Periodic minorants for the fluxonium potential 0.25φ² + 2 cos φ + 0.2 cos 2φ

A Josephson junction shunted by an inductor, at half a flux quantum, has H = 4n² + V in units of its charging energy, with V = 0.25φ² + 2 cos φ + 0.2 cos 2φ. Here n = −i d/dφ, and φ runs over the whole line. Bound the two lowest levels, E₀ and E₁.

Bounds, including those on π² and E₁ − E₀, are rounded outwards (lower ones down, upper ones up). Gaps come from the printed numbers.

Replacing the cosines by −2.2 leaves an oscillator of frequency 2, so E₀ ≥ −1.20 and E₁ ≥ 0.80. To do better, take a whole number M, put z = cos(φ/M), and keep the first J of the positive terms in φ² = M²[2(1 − z) + (1/3)(1 − z)² + (4/45)(1 − z)³ + …], for |φ| ≤ πM. Neumann cuts at ±πM only lower the levels, so in each parity the lesser of the inner level and the least V outside is a lower bound. With M = 2, V > 7.6 outside, as π² > 9.8, and J = 1 gives V ≥ 1.6z⁴ + 2.4z² − 2z + 0.2 inside. The inner problem's lowest even and odd states ψ have the sign of a factor G, so μₜ = ∫zᵗGψ dφ are moments of a positive measure (Handy and Bessis). Write (H − E)Gh(z) = GR, with primes for d/dz. Then ∫GRψ dφ = 0 is their recursion.
For E₀, with G = 1 and μ₀ = 1:
  R = (z² − 1)h″ + zh′ + (1.6z⁴ + 2.4z² − 2z + 0.2 − E)h
  1.6μₜ₊₄ + 2.4μₜ₊₂ − 2μₜ₊₁ + [0.2(5t² + 1) − E]μₜ − t(t − 1)μₜ₋₂ = 0
  μ₄ = −0.125 + 0.625E + 1.25μ₁ − 1.5μ₂
  μ₅ = −0.75μ₁ + 0.625Eμ₁ + 1.25μ₂ − 1.5μ₃
  μ₆ = (23 − 15E − 30μ₁ − 6μ₂ + 10Eμ₂ + 20μ₃)/16
At E = 1.03,
  h = −z⁴ − 600z³ − 900z² + 1400z + 2000
  h′ = −4z³ − 1800z² − 1800z + 1400
  h″ = −12z² − 3600z − 1800
  R = −1.6z⁸ − 960z⁷ − 1442.4z⁶ + 802z⁵ + 2224.83z⁴ + 258z³ − 841z² − 162z + 140
R is positive for −1 < z < 1, with minimum 11 at z ≈ 0.451. As h > 0 too, the local energy E + R/h exceeds E, and E₀ > 1.03 (Barta).
For E₁, with G = sin(φ/4) and μ₀ = 1:
  R = (z² − 1)h″ + (2z + 1)h′ + (1.6z⁴ + 2.4z² − 2z + 0.45 − E)h
  1.6μₜ₊₄ + 2.4μₜ₊₂ − 2μₜ₊₁ + [0.05(20t² + 20t + 9) − E]μₜ + tμₜ₋₁ − t(t − 1)μₜ₋₂ = 0
  μ₄ = (−9 + 20E + 40μ₁ − 48μ₂)/32
  μ₅ = (−20 − 49μ₁ + 20Eμ₁ + 40μ₂ − 48μ₃)/32
  μ₆ = (107 − 60E − 200μ₁ − 114μ₂ + 40Eμ₂ + 80μ₃)/64
At E = 1.62,
  h = −z⁴ − 5z³ − 2.6z² + 18z + 19.2
  h′ = −4z³ − 15z² − 5.2z + 18
  h″ = −12z² − 30z − 5.2
  R = −1.6z⁸ − 8z⁷ − 6.56z⁶ + 18.8z⁵ + 15.65z⁴ − 9.75z³ − 5.478z² + 1.34z + 0.736
R is positive for −1 < z < 1, with minimum 0.14 at z ≈ −0.378. Also h > 0, so E₁ > 1.62.

The table has the best bounds found for other M and J too, each with an exactly checked h. Diagonalization guides the choice of M, E and the highest moment, and the times leave out the lower orders run first. The gap is from E₀'s lower bound to its best upper bound, which is given below, relative to E₁ − E₀ ≈ 0.784.

M | J | highest moment in either parity | E₀ ≥ | E₁ ≥ | gap | seconds
2 | 1 | 12 | 1.08 | 1.66 | 0.30 | 0.2
2 | 2 | 12 | 1.242 | 1.94 | 0.092 | 0.2
3 | 1 | 16 | 1.220 | 1.91 | 0.12 | 0.3
3 | 3 | 20 | 1.3107 | 2.0906 | 0.0044 | 0.4
4 | 4 | 32 | 1.31404 | 2.09833 | 1.7×10⁻⁴ | 2
5 | 8 | 40 | 1.314172060 | 2.09864614 | 8.0×10⁻⁸ | 3

For M = 3 and J = 3 the potential is 6.4z⁶ − 9.6z⁴ + 7.8z³ + 4.95z² − 12.6z + 5.25. Moments up to z⁸, z¹², z¹⁶ and z²⁰ give E₀ ≥ 0.1, 1.270, 1.3103 and 1.3107.

From above, a Gaussian of variance v, and φ times it, have the energies
  1/v + 0.25v + 2 exp(−0.5v) + 0.2 exp(−2v)
  3/v + 0.75v + 2(1 − v) exp(−0.5v) + 0.2(1 − 4v) exp(−2v)

oscillator states of each parity | v | E₀ ≤ | E₁ ≤
1 | 4 | 1.53 | 2.94
4 | 1.4 | 1.314226 | 2.098715
12 | 1 | 1.314172123 | 2.09864627
45 | 0.8 | 1.314172123 | 2.09864627

So the best bounds put the transition energy E₁ − E₀ in [0.784474017, 0.784474210].